Three lower bounds compared for a quadratic-plus-quartic potential in three dimensions

(a) A particle in three dimensions has H = −∇² + V with V = r⁴/4 − 2r² (ħ²/2m = 1). E₀ is its lowest energy with angular momentum ℓ = 1. Bound E₀ by a solvable potential, by a factorization and by Temple's inequality.
(b) As in (a), with ℓ = 2.

Bounds are rounded outwards (lower ones down, upper ones up), and energy variances are rounded up. Gaps, percentages and ratios of misses come from the rounded numbers as printed.

(a) Writing ψ = rYf(r), with Y a spherical harmonic, makes f a radial function in 5 dimensions, with ∇²f = f″ + 4f′/r and weight r⁴.

The harmonic potential V₀ = r²/4 has levels eₙ = (1/2)(4n + 5). Since
  V − V₀ + 81/16 = r⁴/4 − 9r²/4 + 81/16 = (1/4)(r² − 9/2)² ≥ 0
min–max gives E₀ ≥ 5/2 − 81/16 = −41/16.

For real W(r), integrating ‖f′ + Wf‖² by parts gives H = A†A + U, with A = d/dr + W and U = V + div W − W², where div W = W′ + 4W/r (it is enough to treat f that vanish near r = 0). As A†A ≥ 0, E₀ ≥ inf U, and a number lies under U if the difference can be written with no negative term. With W = br² + ar, U = (1/4 − b²)r⁴ − 2abr³ − (a² + 2)r² + 6br + 5a, and inf U is largest near a = −0.328 and b = 0.436. For W = 7r²/16 − 5r/16,
  div W = 21r/8 − 25/16 and W² = 49r⁴/256 − 35r³/128 + 25r²/256
  U = 15r⁴/256 + 35r³/128 − 537r²/256 + 21r/8 − 25/16
  U + 27/16 = (r − 9/4)²(15r²/256 + 275r/512 + 93/4096) + 33r/4096 + 659/65536 ≥ 0
so E₀ ≥ −27/16 > −1.69.

Let E₁ be the next level in this sector. The harmonic potential V₀ = r² has levels eₙ = 4n + 5. Since
  V − V₀ + 9 = r⁴/4 − 3r² + 9 = (1/4)(r² − 6)² ≥ 0
min–max gives E₁ ≥ 9 − 9 = 0. If E₁ ≥ ρ, then (H − E₀)(H − ρ) ≥ 0, so a state of mean energy η < ρ and variance σ² gives Temple's bounds η − σ²/(ρ − η) ≤ E₀ ≤ η.

For f = (1 + r²)φ with φ = e^(−r²/2), (H + 1)f = (r⁶/4 − 11r⁴/4 + 7r² − 4)φ. Averaging over the normalized φ², ⟨rⁿ⁺²⟩/⟨rⁿ⟩ = (n + 5)/2, so ⟨r²⟩ = 5/2, ⟨r⁴⟩ = 35/4, ⟨r⁶⟩ = 315/8, ⟨r⁸⟩ = 3465/16, ⟨r¹⁰⟩ = 45045/32 and ⟨r¹²⟩ = 675675/64. Then
  ‖f‖² = ⟨r⁴ + 2r² + 1⟩ = 35/4 + 5 + 1 = 59/4
  (f, (H + 1)f) = ⟨r⁸/4 − 5r⁶/2 + 17r⁴/4 + 3r² − 4⟩ = 3465/64 − 1575/16 + 595/16 + 15/2 − 4 = −231/64
  ‖(H + 1)f‖² = ⟨r¹²/16 − 11r¹⁰/8 + 177r⁸/16 − 81r⁶/2 + 71r⁴ − 56r² + 16⟩ = 675675/1024 − 495495/256 + 613305/256 − 25515/16 + 2485/4 − 140 + 16 = 23139/1024
so η = −1 + (−231/64)/(59/4) = −1175/944 and σ² = (23139/1024)/(59/4) − (231/944)² < 1.48. Thus E₀ ≥ −1175/944 − 1.48/(1175/944) > −2.44.

So −1.69 ≤ E₀ ≤ −1.24, a gap of 17% of the height above the bottom of the well (2.66). Numerically (uncertified) E₀ ≈ −1.342. On the same scale the lower bounds −2.57, −1.69 and −2.44 miss it by 46%, 13% and 41%, and the upper by 3.8%. Here the factorization comes 1.098/0.348 ≈ 3.2 times closer than Temple's inequality.

(b) Writing ψ = r²Yf(r), with Y a spherical harmonic, makes f a radial function in 7 dimensions, with ∇²f = f″ + 6f′/r and weight r⁶.

The harmonic potential V₀ = 4r²/9 has levels eₙ = (2/3)(4n + 7). Since
  V − V₀ + 6 = r⁴/4 − 22r²/9 + 6 = (1/4)(r² − 44/9)² + 2/81 ≥ 0
min–max gives E₀ ≥ 14/3 − 6 = −4/3.

For real W(r), integrating ‖f′ + Wf‖² by parts gives H = A†A + U, with A = d/dr + W and U = V + div W − W², where div W = W′ + 6W/r (it is enough to treat f that vanish near r = 0). With W = ar², U = (1/4 − a²)r⁴ − 2r² + 8ar, and inf U is largest near a = 0.338. For W = r²/3,
  div W = 8r/3 and W² = r⁴/9
  U = 5r⁴/36 − 2r² + 8r/3
  U + 17/30 = 5r⁴/36 − 2r² + 8r/3 + 17/30 = (r − 9/4)²(5r²/36 + 5r/8 + 379/3648) + (5/912)(r − 109/40)² ≥ 0
so E₀ ≥ −17/30 > −0.57.

The harmonic potential V₀ = r² has levels eₙ = 4n + 7. Since
  V − V₀ + 9 = r⁴/4 − 3r² + 9 = (1/4)(r² − 6)² ≥ 0
min–max gives E₁ ≥ 11 − 9 = 2.

For f = φ = e^(−r²/2), (H − 7)f = (r⁴/4 − 3r²)φ. Averaging over the normalized φ², ⟨rⁿ⁺²⟩/⟨rⁿ⟩ = (n + 7)/2, so ⟨r²⟩ = 7/2, ⟨r⁴⟩ = 63/4, ⟨r⁶⟩ = 693/8 and ⟨r⁸⟩ = 9009/16. Then
  (f, (H − 7)f) = ⟨r⁴/4 − 3r²⟩ = 63/16 − 21/2 = −105/16
  ‖(H − 7)f‖² = ⟨r⁸/16 − 3r⁶/2 + 9r⁴⟩ = 9009/256 − 2079/16 + 567/4 = 12033/256
so η = 7 − 105/16 = 7/16 and σ² = 12033/256 − (105/16)² = 63/16. Thus E₀ ≥ 7/16 − (63/16)/(2 − 7/16) = −833/400 > −2.09.

So −0.57 ≤ E₀ ≤ 0.44, a gap of 26% of the height above the bottom of the well (3.85). Numerically (uncertified) E₀ ≈ −0.152. On the same scale the lower bounds −1.34, −0.57 and −2.09 miss it by 31%, 11% and 50%, and the upper by 15%. Here the factorization comes 1.188/0.418 ≈ 2.8 times closer than the solvable potential.